Local energies for Rydberg atoms with blockade on a wheel with seven spokes

The bonds ⟨ij⟩ are 1–2, 1–7, 1–8, 2–3, 2–8, 3–4, 3–8, 4–5, 4–8, 5–6, 5–8, 6–7, 6–8, 7–8. Each atom is 0 or 1 (excited, at energy δ), and bonded atoms are never both excited. Each allowed flip has amplitude −g. Enclose the lowest eigenvalue E₀ for
  (a) g = 3 on site 8 and 2 elsewhere; δ = −2 on site 8 and −4 elsewhere
  (b) g = 3; δ = −1
  (c) g = 1 on site 8 and 3 elsewhere; δ = −4 on site 8 and −6 elsewhere
  (d) g = 1; δ = 1

Bounds are rounded outwards (lower ones down, upper ones up). Percentages come from the rounded numbers as printed.

(a) No off-diagonal element is positive, so by Perron–Frobenius some ground state is nonnegative and has every symmetry. Up to the site permutations (1 2 3 4 5 6 7) and (1 2)(3 7)(4 6), the amplitudes (with their weights) are ψ₁ on 00000000 (1), ψ₂ on 10000000 (7), ψ₃ on 00000001 (1), ψ₄ on 10100000 (7), ψ₅ on 10010000 (7), ψ₆ on 10101000 (7). The weight w counts the configurations that share an amplitude. H is symmetric for the squared norm Σ wψ², and ⟨H⟩ = Σ wψ(Hψ)/Σ wψ². On the amplitudes, H acts as
  (Hψ)₁ = −14ψ₂ − 3ψ₃
  (Hψ)₂ = −2ψ₁ − 4ψ₂ − 4ψ₄ − 4ψ₅
  (Hψ)₃ = −3ψ₁ − 2ψ₃
  (Hψ)₄ = −4ψ₂ − 8ψ₄ − 4ψ₆
  (Hψ)₅ = −4ψ₂ − 8ψ₅ − 2ψ₆
  (Hψ)₆ = −4ψ₄ − 2ψ₅ − 12ψ₆
The row sums are −17, −14, −5, −16, −14, −18, so E₀ ≥ −18 (Gershgorin).

For any positive ψ, the lowest level is a weighted average of the entry-by-entry ratios Hψ/ψ, as the overlap of ψ with that nonnegative ground state shows. So the least ratio is a lower bound (Barta), while ⟨H⟩ is an upper bound. ψ = (2, 2, 1, 3, 2, 4) gives Hψ = (−31, −32, −8, −48, −32, −64), with ratios −15.5, −16, −8, −16, −16, −16. The least gives E₀ ≥ −16, and ⟨H⟩ = (−62 − 448 − 8 − 1008 − 448 − 1792)/(4 + 28 + 1 + 63 + 28 + 112) = −1883/118 ≤ −15.9576.

Hence −16 ≤ E₀ ≤ −15.9576, a gap of 1.1% of the trial energy's depth below the best unsymmetrized configuration (at −12). Numerically (uncertified) E₀ ≈ −15.9792, so the upper bound has 51% of the slack.

(b) Now
  (Hψ)₁ = −21ψ₂ − 3ψ₃
  (Hψ)₂ = −3ψ₁ − ψ₂ − 6ψ₄ − 6ψ₅
  (Hψ)₃ = −3ψ₁ − ψ₃
  (Hψ)₄ = −6ψ₂ − 2ψ₄ − 6ψ₆
  (Hψ)₅ = −6ψ₂ − 2ψ₅ − 3ψ₆
  (Hψ)₆ = −6ψ₄ − 3ψ₅ − 3ψ₆
The row sums are −24, −16, −4, −14, −11, −12, so E₀ ≥ −24.

ψ = (5, 3, 1, 3, 2, 2) gives Hψ = (−66, −48, −16, −36, −28, −30), with ratios −13.2, −16, −16, −12, −14, −15. The least gives E₀ ≥ −16, and ⟨H⟩ = (−330 − 1008 − 16 − 756 − 392 − 420)/(25 + 63 + 1 + 63 + 28 + 28) = −1461/104 ≤ −14.0480.

ψ = (17, 11, 4, 9, 7, 7) gives Hψ = (−243, −158, −55, −126, −101, −96), with ratios of about −14.29, −14.36, −13.75, −14, −14.43, −13.71. The least gives E₀ ≥ −101/7 ≥ −14.4286, and ⟨H⟩ = (−4131 − 12166 − 220 − 7938 − 4949 − 4704)/(289 + 847 + 16 + 567 + 343 + 343) ≤ −14.1821.

ψ = (73, 47, 17, 37, 30, 28) gives Hψ = (−1038, −668, −236, −524, −426, −396), with ratios of about −14.22, −14.21, −13.88, −14.16, −14.2, −14.14. The least gives E₀ ≥ −1038/73 ≥ −14.2192, and ⟨H⟩ = (−75774 − 219772 − 4012 − 135716 − 89460 − 77616)/(5329 + 15463 + 289 + 9583 + 6300 + 5488) ≤ −14.1889.

Hence −14.2192 ≤ E₀ ≤ −14.1889, a gap of 0.27% of the trial energy's depth below the best unsymmetrized configuration (at −3). Numerically E₀ ≈ −14.1891, so the lower bound has over 99% of the slack.

(c) Now
  (Hψ)₁ = −21ψ₂ − ψ₃
  (Hψ)₂ = −3ψ₁ − 6ψ₂ − 6ψ₄ − 6ψ₅
  (Hψ)₃ = −ψ₁ − 4ψ₃
  (Hψ)₄ = −6ψ₂ − 12ψ₄ − 6ψ₆
  (Hψ)₅ = −6ψ₂ − 12ψ₅ − 3ψ₆
  (Hψ)₆ = −6ψ₄ − 3ψ₅ − 18ψ₆
The row sums are −22, −21, −5, −24, −21, −27, so E₀ ≥ −27.

ψ = (2, 2, 1, 3, 2, 4) gives Hψ = (−43, −48, −6, −72, −48, −96), with ratios −21.5, −24, −6, −24, −24, −24. The least gives E₀ ≥ −24, and ⟨H⟩ = (−86 − 672 − 6 − 1512 − 672 − 2688)/(4 + 28 + 1 + 63 + 28 + 112) = −1409/59 ≤ −23.8813.

Hence −24 ≤ E₀ ≤ −23.8813, a gap of 2.0% of the trial energy's depth below the best unsymmetrized configuration (at −18). Numerically E₀ ≈ −23.9568, so the upper bound has 64% of the slack.

(d) Now
  (Hψ)₁ = −7ψ₂ − ψ₃
  (Hψ)₂ = −ψ₁ + ψ₂ − 2ψ₄ − 2ψ₅
  (Hψ)₃ = −ψ₁ + ψ₃
  (Hψ)₄ = −2ψ₂ + 2ψ₄ − 2ψ₆
  (Hψ)₅ = −2ψ₂ + 2ψ₅ − ψ₆
  (Hψ)₆ = −2ψ₄ − ψ₅ + 3ψ₆
The row sums are −8, −4, 0, −2, −1, 0, so E₀ ≥ −8.

ψ = (6, 3, 2, 2, 2, 1) gives Hψ = (−23, −11, −4, −4, −3, −3), with ratios of about −3.83, −3.67, −2, −2, −1.5, −3. The least gives E₀ ≥ −23/6 ≥ −3.8334, and ⟨H⟩ = (−138 − 231 − 8 − 56 − 42 − 21)/(36 + 63 + 4 + 28 + 28 + 7) = −248/83 ≤ −2.9879.

ψ = (14, 6, 4, 3, 3, 2) gives Hψ = (−46, −20, −10, −10, −8, −3), with ratios of about −3.29, −3.33, −2.5, −3.33, −2.67, −1.5. The least gives E₀ ≥ −10/3 ≥ −3.3334, and ⟨H⟩ = (−644 − 840 − 40 − 210 − 168 − 42)/(196 + 252 + 16 + 63 + 63 + 28) = −324/103 ≤ −3.1456.

ψ = (83, 35, 20, 17, 15, 8) gives Hψ = (−265, −112, −63, −52, −48, −25), with ratios of about −3.19, −3.2, −3.15, −3.06, −3.2, −3.125. The least gives E₀ ≥ −16/5 = −3.2, and ⟨H⟩ = (−21995 − 27440 − 1260 − 6188 − 5040 − 1400)/(6889 + 8575 + 400 + 2023 + 1575 + 448) ≤ −3.1804.

Hence −3.2 ≤ E₀ ≤ −3.1804, a gap of 0.62% of the trial energy's depth below the best unsymmetrized configuration (at 0). Numerically E₀ ≈ −3.1809, so the lower bound has 97% of the slack.